Contact forces on a line: energy bounds for ABCD with masses 1 : 1 : 1 : 1

Particles on a continuous line, at zero total momentum, have H = Σpᵢ²/2mᵢ − Σgᵢⱼ δ(xᵢ − xⱼ), with ħ = 1, masses m_A = 1, m_B = 1, m_C = 1 and m_D = 1, and couplings g_AB = 4, g_AC = −1, g_AD = 4, g_BC = 0, g_BD = 3 and g_CD = 3. Bound the bottom E of the spectrum of ABCD, and test its stability.

Bounds given as decimals are rounded outwards (lower ones down, upper ones up), and decimal values of ε down. Percentages come from the printed numbers.

Pairs. If the kinetic energy is shared out as Σaᵢⱼpᵢⱼ², with pᵢⱼ conjugate to xᵢ − xⱼ, each attractive pair contributes at least −g²/4a. With μ the reduced mass, the naive a = 1/(6μ) drops the pairs' overall motion, and Hall and Post's a = (mᵢ + mⱼ)/(2μΣm) does not. Their optimized version also mixes spectators' momenta into each pᵢⱼ (particles are numbered alphabetically). Percentages are gaps to the best upper bound, relative to its size.
The attractive pairs AB, AD, BD and CD get a = (1/3, 1/3, 1/3, 1/3) and E ≥ −12 − 12 − 27/4 − 27/4 = −75/2 (148%), or a = (1/2, 1/2, 1/2, 1/2) and E ≥ −8 − 8 − 9/2 − 9/2 = −25 (65%). With p₁₂ = (p₁ − p₂)/2 + (5/156)p₃ + (2/39)p₄, p₁₄ = (p₁ − p₄)/2 + (3/76)p₂ − (17/152)p₃, p₂₄ = (p₂ − p₄)/2 − (1/84)p₁ − (11/84)p₃ and p₃₄ = (p₃ − p₄)/2 − (61/181)p₁ − (119/362)p₂, the shares can be a = (0.7046, 0.7035, 0.5570, 0.8162), rounded down, and E ≥ −18.16 (20%).

Orderings. Cut space into the orderings of the particles, and split each contact's g into shares y and y′ for the two orderings that meet there. In one ordering, give the particles numbers u that step up by y from left to right. Completing the squares |∂ᵢΨ + 2mᵢuᵢΨ|², with Σmu shifted to 0, absorbs those shares and leaves the energy ε = −2[Σmu² − (Σmu)²/Σm], so E ≥ min ε. One choice is y = g/2. Another is Barta's, 2mᵢuᵢ = −∂ᵢ ln ψ for ψ = exp(−Σκᵢⱼ|xᵢ − xⱼ|) with κ = μg, and then ε is ψ's local energy. Mirror images are counted together.
Here κ = 2 (AB), −1/2 (AC), 2 (AD), 0 (BC), 3/2 (BD) and 3/2 (CD).
ordering | ε for y = g/2 | 2mu from ψ | its ε
ABCD | −99/8 | −7/2, 1/2, −2, 5 | −83/4
ABDC | −219/8 | −7/2, 1/2, 2, 1 | −35/4
ACBD | −3 | −7/2, −2, 1/2, 5 | −83/4
ACDB | −21/2 | −7/2, −2, 2, 7/2 | −65/4
ADBC | −33/2 | −7/2, −1, 7/2, 1 | −53/4
ADCB | −33/2 | −7/2, −1, 1, 7/2 | −53/4
BACD | −75/8 | −7/2, 1/2, −2, 5 | −83/4
BADC | −275/8 | −7/2, 1/2, 2, 1 | −35/4
BCAD | −9/2 | −7/2, −1, −1/2, 5 | −77/4
BDAC | −15 | −7/2, −2, 9/2, 1 | −75/4
CABD | −15 | −1, −9/2, 1/2, 5 | −93/4
CBAD | −22 | −1, −7/2, −1/2, 5 | −77/4
Halving is limited by BADC, where u = (0, 2, 4, 11/2) and E ≥ −2[201/4 − (23/2)²/4] = −275/8 (127%). Barta's choice is limited by CABD, and gives E ≥ −93/4 (54%).

Best shares. Maximizing min ε, with y + y′ ≥ g at each contact, is a convex problem, whose solution is rounded here. The last column compares its multipliers with the orderings' probabilities in the best one-term trial state, each rounded so that they add up to 1.
ordering | y | ε | probability
ABCD | 2.04, −1.24, 2.89 | −15.52 | 0.068 / 0.049
ABDC | 2.16, 1.19, 0.11 | −15.49 | 0.115 / 0.147
ACBD | 0.44, 1.24, 1.9 | −15.42 | 0.034 / 0.035
ACDB | 0.42, 1.9, 1.1 | −15.54 | 0.040 / 0.043
ADBC | 1.99, 1.81, −1.01 | −15.57 | 0.117 / 0.121
ADCB | 1.64, 1.1, 1.01 | −15.48 | 0.043 / 0.049
BACD | 1.96, −1.32, 2.99 | −15.45 | 0.071 / 0.051
BADC | 1.84, 1.53, 0.01 | −15.44 | 0.120 / 0.155
BCAD | 1.15, 0.32, 2.36 | −15.51 | 0.040 / 0.043
BDAC | 1.32, 2.47, −1.42 | −15.48 | 0.121 / 0.111
CABD | −1.44, 2.18, 1.68 | −15.48 | 0.114 / 0.091
CBAD | −1.15, 1.82, 2.01 | −15.49 | 0.117 / 0.105
So E ≥ −15.57, and with six decimals in y, E ≥ −15.49 (2.3%, 0.1 s).

Upper bounds. The state exp(−Σ c × gap between neighbours) is continuous if each rate c depends only on the two groups that the gap separates, and an ordering then has weight Π1/c, as does its mirror image.
Barta's ψ has c = 7/2 (A|BCD), 7/2 (B|ACD), 1 (C|ABD), 5 (D|ABC), 3 (AB|CD), 11/2 (AC|BD) and 9/2 (AD|BC), and the weighted mean of its ε gives E ≤ −14.37. Rates (3.9, 3.7, 1.5, 4.5, 3.8, 5.3, 4.6) give −14.97, and a sum of six such terms gives −15.14 (4.5 s).

Result. The same method bounds the fragments, whose energies are the break-up thresholds. For the whole cluster, −15.49 ≤ E ≤ −15.14. The thresholds obey E(ABD) ≥ −13.55, E(CD) + E(AB) ≥ −6.25, E(ACD) ≥ −5.94 and E(BCD) ≥ −4.83, and the rest are no lower than the last, so ABCD is stable by at least 1.5.